Adsorbed layer on the two-sublattice honeycomb lattice, with V₁, V₂, V₂′, V₄, ε_A and ε_B

The infinite two-sublattice honeycomb lattice consists of the integer points (x, y) with x − y ≡ 1 (type A) or 2 (type B) mod 3, with metric R² = x² + xy + y². Each site has an occupation n = 0 or 1, and H = Σ V nᵢnⱼ, counting each pair once, with couplings labelled by symmetry class. A particle also costs ε_A on type A and ε_B on type B. The particles model adatoms on the fcc (A) and hcp (B) hollows of a (111) face, ignoring any lower symmetry of the substrate.

class | R² | example | pairs per site
1 | 1 | (1,0) to (0,1), A–B | 3/2
2 | 3 | (1,0) to (0,2), A–A | 3/2
2′ | 3 | (2,0) to (0,1), B–B | 3/2
4 | 7 | (−2,0) to (0,1), A–B | 3

Bound the least energy per site E₀ at each coverage θ from 0 to 1, for (V₁, V₂, V₂′, V₄, ε_A, ε_B) = (10, 1, 1, 1, 7, 0), (3, 1, 1, 1, 1, 0) and (3, 1, 1, 3, 0, 1).

With spatial averages θ = ⟨n⟩ and P = ⟨nᵢnⱼ⟩, the energy per site is E = (3/2)V₁P₁ + (3/2)V₂P₂ + (3/2)V₂′P₂′ + 3V₄P₄ + (1/2)ε_A θ_A + (1/2)ε_B θ_B. An inequality that holds in every state of a small cluster can be averaged over all the cluster's symmetry images. That makes it a linear constraint on these moments in any configuration, periodic or not. Below, a, b, c, … are the values on a cluster's sites, in order, and brackets give the classes of their pairs. Coexisting domains of two structures attain the chord between their points (θ, E). Kanamori's method proves a chord to be E₀ by writing E minus the chord as a sum of nonnegative terms. Overall θ = (θ_A + θ_B)/2.

For (10, 1, 1, 1, 7, 0), E = (7/2)θ_A + 15P₁ + (3/2)P₂ + (3/2)P₂′ + 3P₄. A search of periodic cells suggests these structures, with moments (θ_A, θ_B, P₁, P₂, P₂′, P₄):
I: the empty lattice; (0, 0, 0, 0, 0, 0); θ = 0, E = 0
II: particles only at (0,1), with periods (3,0), (0,3) (6-site √3×√3 cell); (0, 1/3, 0, 0, 0, 0); θ = 1/6, E = 0
III: particles only at (2,0), (0,1), with periods (3,0), (0,3) (6-site √3×√3 cell); (0, 2/3, 0, 0, 1/3, 0); θ = 1/3, E = 1/2
IV: vacancies on type A and particles on type B; (0, 1, 0, 0, 1, 0); θ = 1/2, E = 3/2
V: vacancies only at (1,0), (0,2), with periods (3,0), (0,3) (6-site √3×√3 cell); (1/3, 1, 1/3, 0, 1, 1/3); θ = 2/3, E = 26/3
VI: vacancies only at (1,0), with periods (3,0), (0,3) (6-site √3×√3 cell); (2/3, 1, 2/3, 1/3, 1, 2/3); θ = 5/6, E = 49/3
VII: the full lattice; (1, 1, 1, 1, 1, 1); θ = 1, E = 49/2

Chord I–II is exact, as E = (7/2)θ_A + 15P₁ + (3/2)P₂ + (3/2)P₂′ + 3P₄ ≥ 0.
On the equilateral triangle a (1,−1), b (2,0), c (0,1) [types BBB; all pairs in class 2′], the integer N = a+b+c has ⟨N⟩ = 3θ_B and ⟨N²⟩ = 3θ_B + 6P₂′, so (N−1)(N−2) ≥ 0 gives L₁ = 1 − 3θ_B + 3P₂′ ≥ 0.
Chord II–III is exact, as E − (3θ − 1/2) = (1/2)L₁ + 2θ_A + 15P₁ + (3/2)P₂ + 3P₄ ≥ 0.
On (2,0), (0,1) [types BB; in class 2′], L₂ = ⟨(1−a)(1−b)⟩ = 1 − 2θ_B + P₂′ ≥ 0.
Chord III–IV is exact, as E − (6θ − 3/2) = (3/2)L₂ + (1/2)θ_A + 15P₁ + (3/2)P₂ + 3P₄ ≥ 0.
On (−2,0), (0,1) [types AB; in class 4], L₃ = ⟨(1−a)(1−b)⟩ = 1 − θ_A − θ_B + P₄ ≥ 0.
On (1,0), (0,1) [types AB; in class 1], L₄ = ⟨(1−a)(1−b)⟩ = 1 − θ_A − θ_B + P₁ ≥ 0.
Chord IV–V is exact, as E − (43θ − 20) = (3/2)L₂ + 3L₃ + 15L₄ + (1/2)(1 − θ_B) + (3/2)P₂ ≥ 0.
On the equilateral triangle a (1,0), b (−1,1), c (0,2) [types AAA; all pairs in class 2], (a+b+c−1)(a+b+c−2) ≥ 0 gives L₅ = 1 − 3θ_A + 3P₂ ≥ 0.
Chord V–VI is exact, as E − (46θ − 22) = (3/2)L₂ + 3L₃ + 15L₄ + (1/2)L₅ + 2(1 − θ_B) ≥ 0.
On (1,0), (0,2) [types AA; in class 2], L₆ = ⟨(1−a)(1−b)⟩ = 1 − 2θ_A + P₂ ≥ 0.
Chord VI–VII is exact, as E − (49θ − 49/2) = (3/2)L₂ + 3L₃ + 15L₄ + (3/2)L₆ + (7/2)(1 − θ_B) ≥ 0.

So at chemical potential μ the ground state has θ = 1/6 for 0 < μ < 3, θ = 1/3 for 3 < μ < 6, θ = 1/2 for 6 < μ < 43, θ = 2/3 for 43 < μ < 46 and θ = 5/6 for 46 < μ < 49. A linear program at fixed θ also bounds E₀, starting from the range that the one-site moments leave each term alone (Fréchet's inequalities). At the θ of II, III, IV, V and VI these already give E₀ ≥ 0, 1/2, 3/2, 26/3 and 49/3, which they attain. The L add nothing there.

For (3, 1, 1, 1, 1, 0), E = (1/2)θ_A + (9/2)P₁ + (3/2)P₂ + (3/2)P₂′ + 3P₄. The candidates are:
I: θ = 0, E = 0
II: θ = 1/6, E = 0
VIII: particles only at (1,0), (1,2), with periods (2,2), (−2,4) (8-site 2×2 cell); (1/4, 1/4, 0, 0, 0, 0); θ = 1/4, E = 1/8
III: θ = 1/3, E = 1/2
IV: θ = 1/2, E = 3/2
V: θ = 2/3, E = 25/6
IX: vacancies only at (1,0), (1,2), with periods (2,2), (−2,4) (8-site 2×2 cell); (3/4, 3/4, 1/2, 1/2, 1/2, 1/2); θ = 3/4, E = 45/8
VI: θ = 5/6, E = 22/3
VII: θ = 1, E = 11

Chord I–II is exact, as E = (1/2)θ_A + (9/2)P₁ + (3/2)P₂ + (3/2)P₂′ + 3P₄ ≥ 0.
On a (1,−1), b (−1,0), c (0,1), d (0,2) [types BBBA; cd in class 1; ab, ac, bc in 2′; ad, bd in 4], N = a+b+c+d has ⟨N⟩ = θ_A + 3θ_B and ⟨N²⟩ = θ_A + 3θ_B + 2P₁ + 6P₂′ + 4P₄, so (N−1)(N−2) ≥ 0 gives L₇ = 1 − θ_A − 3θ_B + P₁ + 3P₂′ + 2P₄ ≥ 0.
Chord II–VIII is exact, as E − ((3/2)θ − 1/4) = (1/4)L₇ + (17/4)P₁ + (3/2)P₂ + (3/4)P₂′ + (5/2)P₄ ≥ 0.
On the parallelogram a (1,0), b (2,0), c (−1,1), d (0,1) [types ABAB; ab, ad, cd in 1; ac in 2; bd in 2′; bc in 4], N = a+b+c+d has ⟨N⟩ = 2θ_A + 2θ_B and ⟨N²⟩ = 2θ_A + 2θ_B + 6P₁ + 2P₂ + 2P₂′ + 2P₄, so (N−1)(N−2) ≥ 0 gives L₈ = 1 − 2θ_A − 2θ_B + 3P₁ + P₂ + P₂′ + P₄ ≥ 0.
Chord VIII–III is exact, as E − ((9/2)θ − 1) = (1/4)L₇ + (3/4)L₈ + 2P₁ + (3/4)P₂ + (7/4)P₄ ≥ 0.
Chord III–IV is exact, as E − (6θ − 3/2) = (3/2)L₈ + (1/2)θ_A + (3/2)P₄ ≥ 0.
On the sites of L₈, N = a+b+c+d has ⟨N⟩ = 2θ_A + 2θ_B and ⟨N²⟩ = 2θ_A + 2θ_B + 6P₁ + 2P₂ + 2P₂′ + 2P₄, so (N−2)(N−3) ≥ 0 gives L₉ = 3 − 4θ_A − 4θ_B + 3P₁ + P₂ + P₂′ + P₄ ≥ 0.
Chord IV–V is exact, as E − (16θ − 13/2) = (3/2)L₃ + (3/2)L₉ + (1/2)(1 − θ_B) ≥ 0.
On a (0,−1), b (1,0), c (2,0), d (−1,1) [types AABA; bc in 1; ab, ad, bd in 2; ac, cd in 4], N = a+b+c+d has ⟨N⟩ = 3θ_A + θ_B and ⟨N²⟩ = 3θ_A + θ_B + 2P₁ + 6P₂ + 4P₄, so (N−2)(N−3) ≥ 0 gives L₁₀ = 3 − 6θ_A − 2θ_B + P₁ + 3P₂ + 2P₄ ≥ 0.
Chord V–IX is exact, as E − ((35/2)θ − 15/2) = (3/4)L₂ + (7/4)L₃ + 2L₄ + (3/4)L₉ + (1/4)L₁₀ ≥ 0.
Chord IX–VI is exact, as E − ((41/2)θ − 39/4) = (3/2)L₂ + (5/2)L₃ + (17/4)L₄ + (3/4)L₆ + (1/4)L₁₀ ≥ 0.
Chord VI–VII is exact, as E − (22θ − 11) = (3/2)L₂ + 3L₃ + (9/2)L₄ + (3/2)L₆ + (1/2)(1 − θ_B) ≥ 0.
So θ = 1/6 for 0 < μ < 3/2, θ = 1/4 for 3/2 < μ < 9/2, θ = 1/3 for 9/2 < μ < 6, θ = 1/2 for 6 < μ < 16, θ = 2/3 for 16 < μ < 35/2, θ = 3/4 for 35/2 < μ < 41/2 and θ = 5/6 for 41/2 < μ < 22.

For (3, 1, 1, 3, 0, 1), E = (1/2)θ_B + (9/2)P₁ + (3/2)P₂ + (3/2)P₂′ + 9P₄. The candidates are:
I: θ = 0, E = 0
X: particles only at (1,0), with periods (3,0), (0,3) (6-site √3×√3 cell); (1/3, 0, 0, 0, 0, 0); θ = 1/6, E = 0
VIII: θ = 1/4, E = 1/8
XI: particles only at (1,0), (0,2), with periods (3,0), (0,3) (6-site √3×√3 cell); (2/3, 0, 0, 1/3, 0, 0); θ = 1/3, E = 1/2
XII: particles on type A and vacancies on type B; (1, 0, 0, 1, 0, 0); θ = 1/2, E = 3/2
XIII: vacancies only at (2,0), (0,1), with periods (3,0), (0,3) (6-site √3×√3 cell); (1, 1/3, 1/3, 1, 0, 1/3); θ = 2/3, E = 37/6
IX: θ = 3/4, E = 69/8
XIV: vacancies only at (0,1), with periods (3,0), (0,3) (6-site √3×√3 cell); (1, 2/3, 2/3, 1, 1/3, 2/3); θ = 5/6, E = 34/3
VII: θ = 1, E = 17

Chord I–X is exact, as E = (1/2)θ_B + (9/2)P₁ + (3/2)P₂ + (3/2)P₂′ + 9P₄ ≥ 0.
On the centred triangle a (1,0), b (−1,1), c (0,1), d (0,2) [types AABA; ac, bc, cd in 1; ab, ad, bd in 2], N = a+b+c+d has ⟨N⟩ = 3θ_A + θ_B and ⟨N²⟩ = 3θ_A + θ_B + 6P₁ + 6P₂, so (N−1)(N−2) ≥ 0 gives L₁₁ = 1 − 3θ_A − θ_B + 3P₁ + 3P₂ ≥ 0.
Chord X–VIII is exact, as E − ((3/2)θ − 1/4) = (1/4)L₁₁ + (15/4)P₁ + (3/4)P₂ + (3/2)P₂′ + 9P₄ ≥ 0.
Chord VIII–XI is exact, as E − ((9/2)θ − 1) = (3/4)L₈ + (1/4)L₁₁ + (3/2)P₁ + (3/4)P₂′ + (33/4)P₄ ≥ 0.
Chord XI–XII is exact, as E − (6θ − 3/2) = (1/4)L₆ + (5/4)L₈ + (3/4)P₁ + (1/4)P₂′ + (31/4)P₄ ≥ 0.
Chord XII–XIII is exact, as E − (28θ − 25/2) = (15/2)L₃ + (3/2)L₉ + (1/2)(1 − θ_A) ≥ 0.
On the sites of L₇, N = a+b+c+d has ⟨N⟩ = θ_A + 3θ_B and ⟨N²⟩ = θ_A + 3θ_B + 2P₁ + 6P₂′ + 4P₄, so (N−2)(N−3) ≥ 0 gives L₁₂ = 3 − 2θ_A − 6θ_B + P₁ + 3P₂′ + 2P₄ ≥ 0.
Chord XIII–IX is exact, as E − ((59/2)θ − 27/2) = (31/4)L₃ + 2L₄ + (3/4)L₆ + (3/4)L₉ + (1/4)L₁₂ ≥ 0.
Chord IX–XIV is exact, as E − ((65/2)θ − 63/4) = (3/4)L₂ + (17/2)L₃ + (17/4)L₄ + (3/2)L₆ + (1/4)L₁₂ ≥ 0.
Chord XIV–VII is exact, as E − (34θ − 17) = (3/2)L₂ + 9L₃ + (9/2)L₄ + (3/2)L₆ + (1/2)(1 − θ_A) ≥ 0.
So θ = 1/6 for 0 < μ < 3/2, θ = 1/4 for 3/2 < μ < 9/2, θ = 1/3 for 9/2 < μ < 6, θ = 1/2 for 6 < μ < 28, θ = 2/3 for 28 < μ < 59/2, θ = 3/4 for 59/2 < μ < 65/2 and θ = 5/6 for 65/2 < μ < 34.

The searches whose results were kept took 0.7 s.